Low levels of a sum of two powers, bounded by tangent power laws

In the continuum in three dimensions, H = −∇² + V(r) (ħ = 1, mass ½), with V(r) = r² − 4/√r. A level (n,ℓ) has n radial nodes and angular momentum ℓ. Bound (0,0), (0,1), (0,2), (1,1), (0,3), (2,0), (0,4), (1,3) and (3,0), with errors relative to each level's kinetic energy.

Bounds are rounded outwards (lower ones down, upper ones up). Errors and gaps come from the printed numbers.

Here V′ = 2/r^(3/2) + 2r is positive, and V″ = 2 − 3/r^(5/2). If V is a convex function of h(r), each tangent c + a h lies below V and bounds every level from below, by min–max. Concavity gives upper bounds. Any contact radius t is valid. The tables round the best t, and give the tangent's a and c, the level in the potential a h, and the bound that results. Errors are measured from the middle of the node count's intervals, in the last table.

For h = −1/r, rV″ + 2V′ = 1/r^(3/2) + 6r is positive, so V is convex in h. Then a = 2√t + 2t³ and c = 3t² − 2/√t. The Coulomb levels give E ≥ c − 0.25a²/N², with N = n + ℓ + 1. This is best where t³V′ = 2t^(3/2) + 2t⁴ equals 2N².
level | N | t | a | c | level of a h | lower | error
(0,0) | 1 | 0.76 | 2.6215 | −0.561 | −1.718 | −2.28 | 44%
(0,1) | 2 | 1.27 | 6.351 | 3.064 | −2.521 | 0.54 | 32%
(0,2) | 3 | 1.62 | 11.049 | 6.302 | −3.391 | 2.91 | 25%
(1,1) | 3 | 1.62 | 11.049 | 6.302 | −3.391 | 2.91 | 59%
(0,3) | 4 | 1.91 | 16.70 | 9.497 | −4.358 | 5.13 | 20%
(2,0) | 3 | 1.62 | 11.049 | 6.302 | −3.391 | 2.91 | 80%
(0,4) | 5 | 2.2 | 24.2625 | 13.172 | −5.887 | 7.28 | 17%
(1,3) | 5 | 2.2 | 24.2625 | 13.172 | −5.887 | 7.28 | 43%
(3,0) | 4 | 1.91 | 16.70 | 9.497 | −4.358 | 5.13 | 86%

For h = r², rV″ − V′ = −5/r^(3/2) is negative, so V is concave in h. Then a = 1/t^(5/2) + 1 and c = −5/√t. The oscillator gives E ≤ c + M√a, with M = 4n + 2ℓ + 3. This is best where t³V′ = 2t^(3/2) + 2t⁴ equals 0.5M².
level | M | t | a | c | level of a h | upper | error
(0,0) | 3 | 1.04 | 1.9066 | −4.903 | 4.142 | −0.76 | 26%
(0,1) | 5 | 1.46 | 1.388 | −4.138 | 5.891 | 1.76 | 8.6%
(0,2) | 7 | 1.77 | 1.240 | −3.758 | 7.795 | 4.04 | 4.0%
(1,1) | 9 | 2 | 1.1768 | −3.536 | 9.763 | 6.23 | 8.7%
(0,3) | 9 | 2 | 1.1768 | −3.536 | 9.763 | 6.23 | 2.3%
(2,0) | 11 | 2.3 | 1.1246 | −3.297 | 11.665 | 8.37 | 12%
(0,4) | 11 | 2.3 | 1.12465 | −3.2969 | 11.6654 | 8.369 | 1.4%
(1,3) | 13 | 2.5 | 1.1012 | −3.162 | 13.642 | 10.48 | 3.4%
(3,0) | 15 | 2.7 | 1.0835 | −3.043 | 15.614 | 12.58 | 8.7%

For h = −1/√r, rV″ + 3V′/2 = 5r is positive, so V is convex in h. Then a = 4 + 4t^(5/2) and c = 5t². By scaling, E ≥ c + ε a^(4/3), where ε is a node-count bound for −∇² − 1/√r.
level | ε | t | a | c | level of a h | lower | error
(0,0) | −0.43805 | 0.84 | 6.587 | 3.528 | −5.409 | −1.89 | 26%
(0,1) | −0.28662 | 1.31 | 11.857 | 8.581 | −7.749 | 0.83 | 23%
(0,2) | −0.22151 | 1.66 | 18.2014 | 13.778 | −10.606 | 3.17 | 18%
(1,1) | −0.20981 | 1.74 | 19.975 | 15.138 | −11.371 | 3.76 | 41%
(0,3) | −0.18401 | 1.94 | 24.9684 | 18.818 | −13.429 | 5.38 | 15%
(2,0) | −0.19756 | 1.83 | 22.121 | 16.745 | −12.268 | 4.47 | 54%
(0,4) | −0.15918 | 2.2 | 32.716 | 24.200 | −16.656 | 7.54 | 13%
(1,3) | −0.15424 | 2.2 | 32.716 | 24.200 | −16.139 | 8.06 | 32%
(3,0) | −0.16171 | 2.2 | 32.7155 | 24.2000 | −16.9203 | 7.27 | 59%

A validated node count gives the true levels. They are shown with the gap between the best bounds above, the uncertified kinetic energy and mean radius, and the local power 1 + rV″/V′ there:
level | E between | envelope gap | ⟨T⟩ | ⟨r⟩ | power
(0,0) | −1.324 and −1.323 | 52% | 2.19 | 0.931 | 0.64
(0,1) | 1.503 and 1.504 | 31% | 2.99 | 1.37 | 1.22
(0,2) | 3.883 and 3.884 | 22% | 3.92 | 1.70 | 1.48
(1,1) | 5.803 and 5.804 | 50% | 4.93 | 1.87 | 1.57
(0,3) | 6.119 and 6.120 | 17% | 4.88 | 1.98 | 1.62
(2,0) | 7.682 and 7.683 | 66% | 5.93 | 2.05 | 1.64
(0,4) | 8.2867 and 8.2868 | 14% | 5.85 | 2.22 | 1.70
(1,3) | 10.248 and 10.249 | 35% | 6.86 | 2.34 | 1.73
(3,0) | 11.891 and 11.892 | 67% | 7.90 | 2.42 | 1.75

Of the eight steps between these levels in order of energy, the envelopes prove (0,0) < (0,1) and (0,1) < (0,2). Convexity in −1/r itself (Baumgartner–Grosse–Martin) puts (1,1) above (0,2), (2,0) above (1,1) and (1,3) above (0,4), in fact by 1.9, 1.9 and 2.0. Concavity in r² puts (1,1) below (0,3), in fact by 0.32.